The low levels of Li₄H₂¹³⁺ as a piece of the face-centred cubic lattice

Nuclei 1–6, of charges 1, 3, 3, 3, 3, 1, are fixed at (0,1,0), (1,0,0), (1,2,0), (2,0,1), (2,2,1) and (3,1,1), in units of 0.6/√2. An electron in ℝ³, at distances r₁, …, r₆ from them, has H = −½Δ − 1/r₁ − 3/r₂ − 3/r₃ − 3/r₄ − 3/r₅ − 1/r₆ in atomic units. Which levels lie below −11.52, and in what order?

Bounds are rounded outwards (lower ones down, upper ones up). Gaps come from the printed bounds.

The point group C₂h makes the sites within {1,6} and {2–5} equivalent. Its 4 symmetry sectors are named here by a function that belongs to each, about the centroid, (s) being the invariant one. The second level of (s) is called 2(s). One s orbital on each of the 6 sites spans 2×(s), 2×(x), (y) and (xy), and the 18 p orbitals span 5×(s), 5×(x), 4×(y) and 4×(xy).

The table gives the distances Rᵢⱼ and, from their unrounded values, the potential of the other charges Zⱼ and ⟨H⟩ (rounded up) in each nucleus's own 1s orbital.
site | to 1 | to 2 | to 3 | to 4 | to 5 | to 6 | Σ Zⱼ/Rᵢⱼ | 1s energy
1 | 0 | 0.6 | 0.6 | 1.04 | 1.04 | 1.34 | 16.5 | −10.6
2 | 0.6 | 0 | 0.849 | 0.6 | 1.04 | 1.04 | 14.1 | −17.9

By Birman–Schwinger, the levels below −(4.8)²/2 are as many as the eigenvalues above 4.8 of Σ ZᵢPᵢₙ/n, where Zᵢ is site i's charge and Pᵢₙ projects on its shell n of Sturmians (hydrogen orbitals with exponent 4.8) in the inner product of −½Δ + 11.52. Past shell N, replacing 1/n by 0 can only lower that count, and by 1/(N+1) only raise it. The larger count is finite once 14/(N+1) < 4.8, from N = 2 on. Interval arithmetic gives these numbers of levels in each sector, and of states in all:
N | (s) | (x) | (y) | (xy) | states | time
2 | 1–7 | 0–6 | 0–5 | 0–4 | 1–22 | 10 ms
3 | 1–2 | 1–2 | 1 | 0–1 | 3–6 | 10 ms
4 | 1 | 2 | 1 | 0–1 | 4–5 | 20 ms
6 | 1 | 2 | 1 | 1 | 5 | 50 ms
So exactly 5 states, not counting spin, lie below −11.52.

Moving the exponent from 4.8 until a count changes encloses each level E.
level | N=4 (60 ms) | N=8 (0.3 s) | N=12 (3.1 s) | functions | last gap/(−E)
1(s) | [−21.33, −20.33] | [−21.07, −20.95] | [−21.040, −21.002] | 1014 | 0.2%
1(x) | [−16.7, −14.7] | [−16.14, −15.97] | [−16.099, −16.048] | 1014 | 0.3%
2(x) | [−12.75, −12.12] | [−12.638, −12.615] | [−12.6330, −12.6283] | 1014 | 0.04%
1(y) | [−18.3, −16.1] | [−17.76, −17.55] | [−17.703, −17.633] | 936 | 0.4%
1(xy) | [−13.9, −9.3] | [−12.74, −12.38] | [−12.64, −12.53] | 936 | 0.9%
Of 9 pairs of levels in different sectors, these columns order 7, 8 and 8. N = 12 proves 1(s) < 1(y) < 1(x) < (1(xy), 2(x), overlapping).

The counts are also what Lehmann's method needs. If (H−λ)(H+11.52) is negative on the span of m independent trial functions of a sector, the top m of its counted levels lie above λ. With Ritz's upper bounds, even-tempered s, p, d and f Gaussians of that symmetry give
1(x) in [−16.07883, −16.07861] and 2(x) in [−12.6401, −12.6312] (259 functions, 9.5 s);
1(xy) in [−12.59730, −12.59675] (197 functions, 7.9 s).
Taking the better of each pair of bounds, 1(s) < 1(y) < 1(x) < 2(x) < 1(xy).

The first excitation, to 1(y), costs between 3.29 and 3.41.

With all lengths times 2, N = 12 gives 1(s) in [−12.48, −12.35], 1(y) in [−11.97, −11.78], 1(x) in [−11.21, −11.00], 2(x) in [−8.240, −8.223] and 1(xy) in [−10.79, −10.51]. So on the way 2(x) crosses 1(xy).